Quantum bond vibrations in a C₁₅H₁₁⁺ skeleton with one four-membered ring, one five-membered ring and one seven-membered ring

In a Su–Schrieffer–Heeger model without Coulomb terms, 14 π electrons in all, each of spin ½, move on 15 carbon atoms, bonded along 1–2–3–4–5–6–7–8–9–5, 4–15–14–13–12–6, 7–11–10–8. The one-electron matrix h has −t on each of the 17 bonds, and each t is the coordinate of its own untruncated oscillator, with the potential (t − 1)²/κ and the quantum ω. In units of an unstrained bond's hopping, κ = 0.5 and ω = 0.1. Enclose the ground energy E, counted from the free oscillators' zero-point energy.

Bounds are rounded outwards (lower ones down, upper ones up), and both terms of a bond's energy are rounded so as to lower it. The tables' gaps come from the printed numbers.

At t = 1, det(x + h) = x(x¹⁴ − 17x¹² + 110x¹⁰ − 2x⁹ − 343x⁸ + 12x⁷ + 537x⁶ − 16x⁵ − 399x⁴ − 4x³ + 118x² + 6x − 7). The occupied Hückel levels are −2.525, −2.013, −1.625, −1.332, −1.220, −0.764, −0.241, which before rounding give −19.442. A Lewis structure that doubles 2–3, 4–15, 5–9, 6–12, 7–11, 8–10, 13–14, at t = 1.5, gives E ≤ −7·2.5 = −17.5.

At any geometry the electrons' energy is at least −tr|X| − μ, with X = h − μ, and tr|X| ≤ tr(A + XA⁻¹X)/2 for every matrix A > 0. That is quadratic in the t's, so H lies above a set of softened harmonic oscillators. For μ = 0 and a diagonal A, each atom adds −A/2. A bond gains −ct², with c the mean of 1/A on its two atoms, and its ground energy is −c/(1 − κc) + (ω/2)(√(1 − κc) − 1).
A = 2, as in McClelland's bound, gives E ≥ −15·1 − 17(0.6667 + 0.0067) = −26.4478. Better, take A = 1.4 on the one atom with one bond, 1.9 on the nine atoms with two bonds and 2.3 on the five atoms with three bonds:
one bond of type 1–2: c = 165/266, 1 − κc = 367/532, energy −0.8992 − 0.0085
five bonds of type 2–2: c = 10/19, 1 − κc = 14/19, energy −0.7143 − 0.0071
seven bonds of type 2–3: c = 210/437, 1 − κc = 332/437, energy −0.6326 − 0.0065
four bonds of type 3–3: c = 10/23, 1 − κc = 18/23, energy −0.5556 − 0.0058
So E ≥ −(1·1.4 + 9·1.9 + 5·2.3)/2 − 1·0.9077 − 5·0.7214 − 7·0.6391 − 4·0.5614 = −26.234.

From above, relaxing the bonds to t = 1 + κp, with p the bond order, moves the levels to −3.18, −2.57, −2.14, −1.71, −1.63, −1.08, −0.41, at an elastic cost of 3.022. From the unrounded levels, that determinant gives E ≤ −22.416, and mixing in states with one phonon and one electron–hole pair gives E ≤ −22.466 (30 ms). The unrounded levels' HOMO–LUMO gap goes from 0.241 to 0.493. The tables give upper minus lower bound relative to the upper bound's gain over Hückel, here 3.024. The choice A = |X|, with μ at the Fermi level, makes the inequality exact at one geometry. At the relaxed one its diagonal is 1.25, 1.84, 1.55, 2.01, 1.91, 1.98, 1.78, 1.86, 1.67, 1.48, 1.53, 1.66, 1.71, 1.71, 1.66. The first two rows are worked above, and the last bound is a separate certificate with a full matrix A.
A | E ≥ | gap
a number | −26.4478 | 132%
by number of bonds | −26.234 | 125%
|X| with every t ≈ 1.29 | no bound: the oscillators are unstable | undefined
|X| at the relaxed geometry | no bound: the oscillators are unstable | undefined
optimized (30 ms) | −22.690 | 7.4%

The optimized A leaves frequencies of 0.30 to 0.89 times ω. Against the determinant it loses 0.274, 8.5% of that in the potential's minimum and 91.5% in zero-point energy, while the phonon admixture gains 0.050. Uncertified:
bonds | Hückel p | relaxed t | mean t in the lower bound
1–2 | 0.82 | 1.43 | 1.42
2–3 | 0.55 | 1.24 | 1.25
3–4 | 0.63 | 1.35 | 1.32
4–5 | 0.47 | 1.22 | 1.23
4–15 | 0.49 | 1.22 | 1.23
5–6 | 0.47 | 1.25 | 1.24
5–9 | 0.56 | 1.28 | 1.28
6–7 | 0.61 | 1.31 | 1.30
6–12 | 0.49 | 1.22 | 1.24
7–8 | 0.23 | 1.06 | 1.10
7–11 | 0.57 | 1.31 | 1.28
8–9 | 0.69 | 1.35 | 1.35
8–10 | 0.54 | 1.29 | 1.26
10–11 | 0.56 | 1.27 | 1.30
12–13, 14–15 | 0.75 | 1.40 | 1.38
13–14 | 0.54 | 1.24 | 1.26

one change | range of relaxed t | E ≥, relaxed A | E ≥, optimized A | E ≤ | gap
ω = 0.03 | as above | unstable | −22.506 | −22.432 | 2.5%
ω = 0.3 | as above | unstable | −23.145 | −22.549 | 19%
ω = 0.5 | as above | unstable | −23.546 | −22.616 | 29%
ω = 1 | as above | unstable | −24.435 | −22.747 | 51%
κ = 0.1 | 1.02 to 1.08 | −20.103 | −20.100 | −20.043 | 9.5%
κ = 0.2 | 1.04 to 1.17 | −20.760 | −20.750 | −20.645 | 8.7%
κ = 0.3 | 1.05 to 1.25 | −21.415 | −21.398 | −21.250 | 8.2%
κ = 1.2 | 1.02 to 2.11 | unstable | −27.278 | −26.822 | 6.2%
κ = 1.5 | 0.97 to 2.40 | unstable | −29.284 | −28.734 | 5.9%